Anticommutation bounds for the Kitaev–Ising model on a 12-site fragment of the square lattice

With Pauli matrices X, Y, Z on 12 sites, H is the sum of
−ZᵢZⱼ + 3XᵢXⱼ on i–j = 3–4, 5–6, 7–8, 9–10, 11–12
−ZᵢZⱼ + 3YᵢYⱼ on i–j = 1–2, 4–6, 5–7, 8–10, 9–12
2ZᵢZⱼ on i–j = 1–4, 3–5, 6–8, 7–9
Bound its lowest eigenvalue E₀.

Bounds, including those on the stars' eigenvalues, are rounded outwards (lower ones down, upper ones up). Percentages come from the printed bounds.

The 24 terms alone give E₀ ≥ −10×1 − 10×3 − 4×2 = −48. If strings P anticommute in pairs, (Σ cP)² = Σ c². Split H into such groups, and add up their minima:
  3X₃X₄ + 3Y₄Y₆ + 2Z₁Z₄ ≥ −√22
  3X₅X₆ + 3Y₅Y₇ + 2Z₃Z₅ ≥ −√22
  3X₇X₈ + 3Y₈Y₁₀ + 2Z₆Z₈ ≥ −√22
  3X₉X₁₀ + 3Y₉Y₁₂ + 2Z₇Z₉ ≥ −√22
  3X₁₁X₁₂ − Z₉Z₁₂ ≥ −√10
  the 10 terms left, one by one, ≥ −12
So E₀ ≥ −9×1 − 4×√22 − √10 − 3 ≥ −33.924.

Halving some terms between two groups does better:
  −Z₃Z₄ + 1.5Y₄Y₆ ≥ −√3.25
  1.5X₃X₄ − Z₄Z₆ ≥ −√3.25
  1.5X₃X₄ + 1.5Y₄Y₆ + Z₁Z₄ ≥ −√5.5
  3X₅X₆ + 3Y₅Y₇ + 2Z₃Z₅ ≥ −√22
  1.5X₇X₈ − Z₅Z₇ ≥ −√3.25
  1.5X₇X₈ + 1.5Y₈Y₁₀ + 2Z₆Z₈ ≥ −√8.5
  −Z₉Z₁₀ + 1.5Y₈Y₁₀ ≥ −√3.25
  1.5X₉X₁₀ − Z₈Z₁₀ ≥ −√3.25
  1.5X₉X₁₀ + 1.5Y₉Y₁₂ + 2Z₇Z₉ ≥ −√8.5
  1.5X₁₁X₁₂ − Z₉Z₁₂ ≥ −√3.25
  1.5X₁₁X₁₂ + 1.5Y₉Y₁₂ ≥ −√4.5
  3Y₁Y₂ + Z₁Z₄ ≥ −√10
  the 4 terms left, one by one, ≥ −4
So E₀ ≥ −6×√3.25 − √5.5 − 4×1 − √22 − 2×√8.5 − √4.5 − √10 ≥ −32.967.

Or split H into stars, each with half of each of one site's bonds. Their lowest eigenvalues are at least −2.303 for {1,3}, −2 for {2,11}, −3.099 for {4…9} and −2.68 for {10,12}, so E₀ ≥ −32.56.

From above, take a stabilizer state with Z₃Z₄ = Z₅Z₆ = Z₇Z₈ = Z₉Z₁₀ = Z₁₁Z₁₂ = Z₁Z₂ = +1 and X₃X₄ = X₅X₆ = X₇X₈ = X₉X₁₀ = X₁₁X₁₂ = Y₁Y₂ = −1. The other 12 terms average 0, as each anticommutes with one of these (Z₄Z₆ with X₃X₄, Y₄Y₆ with Z₃Z₄, Z₅Z₇ with X₅X₆, Y₅Y₇ with Z₅Z₆, Z₈Z₁₀ with X₇X₈, Y₈Y₁₀ with Z₇Z₈, Z₉Z₁₂ with X₉X₁₀, Y₉Y₁₂ with Z₉Z₁₀, …). So E₀ ≤ −6×3 − 6×1 = −24.

A Lanczos vector on 4096 states certifies E₀ ≤ −27.83979. Relative to that upper bound, the groups are 18% off, the stars 17% and the stabilizer state 14%. A moment bound minimizes ⟨H⟩ requiring only ⟨O†O⟩ ≥ 0, for O in the span of 1 and:
  the 36 single Paulis (158 moments after symmetry): E₀ ≥ −45.137, 62% off
  the 24 terms, knowing only which anticommute (Lovász): E₀ ≥ −31.759, 14% off
  the terms, with their true products (253 moments): E₀ ≥ −30.392, 9.2% off
  + all strings on a site or bond (1308 moments, 1 s): E₀ ≥ −28.788, 3.4% off
  + products of touching terms (2171 moments, 4 s): E₀ ≥ −28.064, 0.81% off

Uncertified means of each type of term:
term | Lovász | last relaxation | a ground state
ZZ on 3–4, 5–6, 7–8, … | 0.819 | 0.473 | 0.528
XX | −0.708 | −0.707 | −0.733
ZZ on 1–2, 4–6, 5–7, … | 0.744 | 0.552 | 0.496
YY | −0.633 | −0.616 | −0.589
ZZ on 1–4, 3–5, 6–8, … | −0.479 | −0.386 | −0.359